Order of two Bloch levels at Γ in an orthorhombic lattice with space group Pmmn

A particle in the infinite continuum has H = −∇² + V, with

V = 0.6 C₁ − C₂ + 1.5 C₃
C₁ = cos z
C₂ = sin x sin y
C₃ = sin x sin z

The coordinates are the phases bᵢ·r of the cell's reciprocal basis, so ∇² = ∂x² + 1.5∂y² + 2∂z², with energies in units of ħ²b₁²/2m. Reciprocal vectors G = (h, j, l) have integer entries, and |G|² = h² + 1.5j² + 2l².

At Bloch vector k = (0, 0, 0), sector A is odd under (x, y, z) → (−x + π, y, z), (x + π, −y, −z) and (−x + π, −y + π, z). Sector B is even under (−x + π, y, z) and (x, −y + π, z), and odd under (x + π, −y, −z). Bound their lowest levels, E_A and E_B, and Δ = E_B − E_A.

Bounds are rounded outwards (lower ones down, upper ones up). Percentages, and bounds on Δ for this V, come from the printed numbers.

Term by term V ≥ −(0.6×1 + 1×1 + 1.5×1) = −3.1, and subdividing the cell proves V ≥ v = −2.62.

Sector A has symmetrized waves of kinetic energy 1, 3, 4.5, …, of which seven are needed.

function | kinetic energy t | mean square
f₁ = cos x | 1 | 1/2
f₂ = cos x cos z | 3 | 1/4
f₃ = sin 2x sin y | 5.5 | 1/4
f₄ = sin 2x sin z | 6 | 1/4
f₅ = sin 2x sin y cos z | 7.5 | 1/8
f₆ = cos x cos 2z | 9 | 1/4
f₇ = sin 2x sin 2z | 12 | 1/4

C₁f₁ = f₂
C₂f₁ = (1/2) f₃
C₃f₁ = (1/2) f₄
Vf₁ = 0.6 f₂ − 0.5 f₃ + 0.75 f₄
C₁f₂ = (1/2) f₁ + (1/2) f₆
C₂f₂ = (1/2) f₅
C₃f₂ = (1/4) f₇
Vf₂ = 0.3 f₁ − 0.5 f₅ + 0.3 f₆ + 0.375 f₇

So f₁ has energy θ = 1, and squared couplings (after normalization) w₂ = 0.6²/2 = 0.18, w₃ = 0.5²/2 = 0.125 and w₄ = 0.75²/2 = 0.28125. Orthogonal to f₁ and f₂, H ≥ t + v ≥ 4.5 − 2.62 = 1.88. So E = 0.751 is a lower bound if the Schur complement of H − E on f₁ and f₂ is nonnegative. Each other function lowers that by at most the product of its couplings over t + v − E, which leaves 1/2 × [[a, b], [b, c]], with
a = 0.249 − 0.125/2.129 − 0.28125/2.629 ≥ 0.0833
c = 1.1245 − 0.0625/4.129 − 0.045/5.629 − 0.0703125/8.629 ≥ 1.0932
b = 0.3
As a > 0 and ac ≥ b², E_A ≥ 0.751. From above, f₁ + u f₂ has energy (1 + 0.6 u + 1.5 u²)/(1 + 0.5 u²), and u = −0.29 gives E_A ≤ 0.914.

Sector B starts at t = 1, 1.5, 2, …, of which nine are needed.

function | t | mean square
g₁ = sin x | 1 | 1/2
g₂ = sin y | 1.5 | 1/2
g₃ = sin z | 2 | 1/2
g₄ = sin x cos z | 3 | 1/4
g₅ = sin x sin y sin z | 4.5 | 1/8
g₆ = cos 2x sin y | 5.5 | 1/4
g₇ = cos 2x sin z | 6 | 1/4
g₈ = sin 2z | 8 | 1/2
g₉ = sin x cos 2z | 9 | 1/4

C₁g₁ = g₄
C₂g₁ = (1/2) g₂ − (1/2) g₆
C₃g₁ = (1/2) g₃ − (1/2) g₇
Vg₁ = −0.5 g₂ + 0.75 g₃ + 0.6 g₄ + 0.5 g₆ − 0.75 g₇
C₁g₃ = (1/2) g₈
C₂g₃ = g₅
C₃g₃ = (1/2) g₁ − (1/2) g₉
Vg₃ = 0.75 g₁ − g₅ + 0.3 g₈ − 0.75 g₉

Here θ = 1, and w₂ = 0.5² = 0.25, w₃ = 0.75² = 0.5625, w₄ = 0.6²/2 = 0.18, w₆ = 0.5²/2 = 0.125 and w₇ = 0.75²/2 = 0.28125. Keeping g₁ and g₃, with E = −1.26 below 1.5 − 2.62:
a = 2.26 − 0.25/0.14 − 0.18/1.64 − 0.125/4.14 − 0.28125/4.64 ≥ 0.273
c = 3.26 − 0.25/3.14 − 0.09/6.64 − 0.28125/7.64 ≥ 3.13
b = 0.75
As a > 0 and ac ≥ b², E_B ≥ −1.26. From above, g₁ + u g₃ has energy (1 + 1.5 u + 2 u²)/(1 + u²), and u = −0.54 gives E_B ≤ 0.60.

So far −2.174 ≤ Δ ≤ −0.151, which already puts B lower. Now let P project on a sector's n functions of least kinetic energy, listed above or not. Ritz's upper bound ignores the rest. Schur's lower bound keeps the couplings to them, but lowers V to −2.62 among them. Aronszajn's lowers W = V + 2.62 ≥ 0 to WP(PWP)⁻¹PW, and also bounds the second level, which Temple's inequality needs.

sector | n | Ritz (upper) | Schur | Aronszajn | Temple | (upper − best lower)/splitting | time
A | 1 | 1.00 | 0.13 | 0.20 | −7.22 | 130% | 4 ms
A | 3 | 0.92 | 0.74 | 0.76 | 0.70 | 26% | 7 ms
A | 7 | 0.8325 | 0.8290 | 0.8292 | 0.8207 | 0.53% | 4 ms
A | 16 | 0.83007 | 0.82990 | 0.82990 | 0.82907 | 0.028% | 5 ms
A | 36 | 0.8299271 | 0.8299256 | 0.8299256 | 0.8299126 | 0.00024% | 7 ms
B | 1 | 1.00 | −1.32 | −1.15 | no bound | 348% | 5 ms
B | 3 | 0.42 | −0.10 | −0.02 | −6.51 | 71% | 4 ms
B | 7 | 0.268 | 0.177 | 0.185 | −0.019 | 13% | 5 ms
B | 16 | 0.2149 | 0.2117 | 0.2119 | 0.1931 | 0.49% | 5 ms
B | 36 | 0.212419 | 0.212378 | 0.212379 | 0.211874 | 0.0065% | 6 ms
B | 80 | 0.21238354 | 0.21238351 | 0.21238351 | 0.21238305 | 4.9×10⁻⁶% | 17 ms

Hence −0.61754359 ≤ Δ ≤ −0.61754206, and B is lower. Among all the levels at this k (uncertified), E_A is band 3 and E_B is band 2.

First-order perturbation theory gives Δ = 0, missing the splitting. Second order gives 1 − 0.18/2 − 0.125/4.5 − 0.28125/5 ≈ 0.8260 for A, which is provably too low, by about 0.64% of |Δ|. For B it gives 1 − 0.25/0.5 − 0.5625/1 − 0.18/2 − 0.125/4.5 − 0.28125/5 ≈ −0.2365, which is provably too low, by about 73% of |Δ|.

By Hellmann–Feynman, ⟨C⟩ is a level's slope in that term's amplitude. Every term has mean 0 in f₁ and g₁. The means in the converged states are uncertified, and the last column is proved.

term | mean in state A | in state B | Δ without the term
C₁ | −0.27 | −0.21 | [−0.638, −0.637]
C₂ | 0.06 | 0.45 | [−0.372, −0.371]
C₃ | −0.07 | −0.42 | [−0.307, −0.306]